The best order of 7 unequal line charges in a linear harmonic trap

7 classical particles move on the x axis: 2 of kind A (charge q = 1, trap energy 0.5x²), 4 of kind B (charge q = 1, trap energy 1.5x²) and 1 of kind C (charge q = 4, trap energy x²). A pair at distance r adds −qq′ ln r. Find the order in the ground state, and enclose its energy E₀.

Bounds, including the cost of other orders, are rounded outwards (lower ones down, upper ones up), and the closest rival's energy down and its slack up. Percentages come from the printed bounds.

Clusters first. Write each trap energy as kx²/2. The k total 16, so Lagrange's identity bounds the trap energy below by Σ_pairs kk′r²/32, and each pair can be minimized alone.
pair | number | energy | best r | minimum
AA | 1 | (1/32)r² − ln r | 4 | −0.8863
AB | 8 | (3/32)r² − ln r | 2.309 | −0.3370
AC | 2 | (1/16)r² − 4 ln r | 5.657 | −4.9315
BB | 6 | (9/32)r² − ln r | 1.333 | 0.2123
BC | 4 | (3/16)r² − 4 ln r | 3.266 | −2.7342
So E₀ ≥ −23.11. The sum of a triple's three such pair energies has the minimum (certified as below) ABA −1.546 (×4), AAC −10.200 (×1), ABB −0.318 (×12), ABC −8.002 (×8), BBB 0.984 (×4), BBC −5.001 (×6). Each pair lies in 5 triples, and dividing the total by 5 gives E₀ ≥ −22.06. The 35 clusters of 4, divided by 10, give −21.18. The 21 clusters of 5, divided by 10, give −20.41.

In a fixed order each pair energy is convex in x′ − x, so it lies above its tangent at trial positions, a constant force qq′/r. The particles then decouple. With G the net force on one from the others, minimizing kx²/2 − Gx gives E ≥ E_trial − Σ (kx − G)²/(2k) for that whole order. Take AABBBBC at −3.1, −2.1, −0.9, −0.4, 0.2, 0.7, 3.2. For each later particle, a row gives the distance, the pair energy and the force on that particle.
A₁ | 1, 0, 1 | 2.2, −0.788, 0.455 | 2.7, −0.993, 0.37 | 3.3, −1.194, 0.303 | 3.8, −1.335, 0.263 | 6.3, −7.362, 0.635
A₂ | 1.2, −0.182, 0.833 | 1.7, −0.531, 0.588 | 2.3, −0.833, 0.435 | 2.8, −1.03, 0.357 | 5.3, −6.671, 0.755
B₃ | 0.5, 0.693, 2 | 1.1, −0.095, 0.909 | 1.6, −0.47, 0.625 | 4.1, −5.644, 0.976
B₄ | 0.6, 0.511, 1.667 | 1.1, −0.095, 0.909 | 3.6, −5.124, 1.111
B₅ | 0.5, 0.693, 2 | 3, −4.394, 1.333
B₆ | 2.5, −3.665, 1.6
particle | G | kx | slack
A₁ | −3.026 | −3.1 | 0.0027
A₂ | −1.968 | −2.1 | 0.0087
B₃ | −3.222 | −2.7 | 0.045
B₄ | −0.729 | −1.2 | 0.037
B₅ | −0.019 | 0.6 | 0.064
B₆ | 2.554 | 2.1 | 0.034
C₇ | 6.41 | 6.4 | 2.5×10⁻⁵
The rows' pair energies sum to −11.672 − 9.247 − 5.516 − 4.708 − 3.701 − 3.665, and the trap adds 19.500. The minimum for AABBBBC is therefore in [−19.21, −19.00].

trial for AABBBBC | lower | upper | gap/(Σ_pairs qq′)
equal spacing 1 from −3.3, matched to the equilibrium | −29 | −13 | 41%
equilibrium rounded to 0.1 | −19.21 | −19.00 | 0.54%
equilibrium rounded to 0.01 | −19.05218 | −19.05203 | 0.00038%
equilibrium rounded to 0.001 | −19.0521057 | −19.0520972 | 2.2×10⁻⁵%
Here Σ_pairs qq′ = 39. Measured from the final upper bound, the cluster bounds leave 10%, 7.7%, 5.5% and 3.5%.

The closest rival, ABBBBAC, taken at −2.8, −1.3, −0.7, −0.2, 0.4, 1.2, 3.4, has the unbalanced forces 0.065, 0.152, −0.168, 0.402, −0.307, 0.122, −0.066, so it can't go below its energy less its slack, −17.365 − 0.062 = −17.427. Certifying all 54 orders (up to reflection) at their equilibria, in interval arithmetic, took 0.1 s. The table has the lowest 14 and the highest two.
rank | order | spacings | E, at least
1 | AABBBBC | 1.00, 1.11, 0.57, 0.54, 0.58, 2.47 | −19.0521000
2 | ABBBBAC | 1.49, 0.58, 0.53, 0.55, 0.84, 2.17 | −17.38
3 | ABABBBC | 1.43, 0.44, 0.67, 0.54, 0.58, 2.48 | −17.17
4 | ABBBABC | 1.49, 0.57, 0.52, 0.56, 0.52, 2.45 | −16.48
5 | ABBABBC | 1.48, 0.55, 0.47, 0.55, 0.57, 2.47 | −16.47
6 | BABBBAC | 0.41, 0.74, 0.54, 0.55, 0.85, 2.17 | −14.61
7 | BAABBBC | 0.37, 0.59, 0.68, 0.54, 0.58, 2.49 | −14.32
8 | ABBBBCA | 1.50, 0.58, 0.54, 0.56, 1.85, 1.52 | −13.82
9 | BABBABC | 0.40, 0.74, 0.53, 0.56, 0.51, 2.46 | −13.67
10 | BABABBC | 0.39, 0.72, 0.48, 0.55, 0.57, 2.48 | −13.63
11 | BBABBAC | 0.55, 0.43, 0.59, 0.55, 0.85, 2.16 | −13.51
12 | BBBBAAC | 0.58, 0.52, 0.52, 0.65, 0.75, 2.11 | −13.46
13 | BBBABAC | 0.57, 0.51, 0.49, 0.54, 0.85, 2.15 | −13.13
14 | BBABABC | 0.55, 0.42, 0.59, 0.57, 0.51, 2.46 | −12.53
53 | BBAACBB | 0.51, 0.37, 0.53, 1.20, 0.83, 0.53 | 3.38
54 | BBACABB | 0.51, 0.38, 1.09, 1.09, 0.38, 0.51 | 3.87
The first equilibrium's energy is at most −19.0520999. So −19.0521000 ≤ E₀ ≤ −19.0520999, and the ground state is AABBBBC. Any inequivalent order costs at least 1.6 more, about 4.1% of Σ_pairs qq′.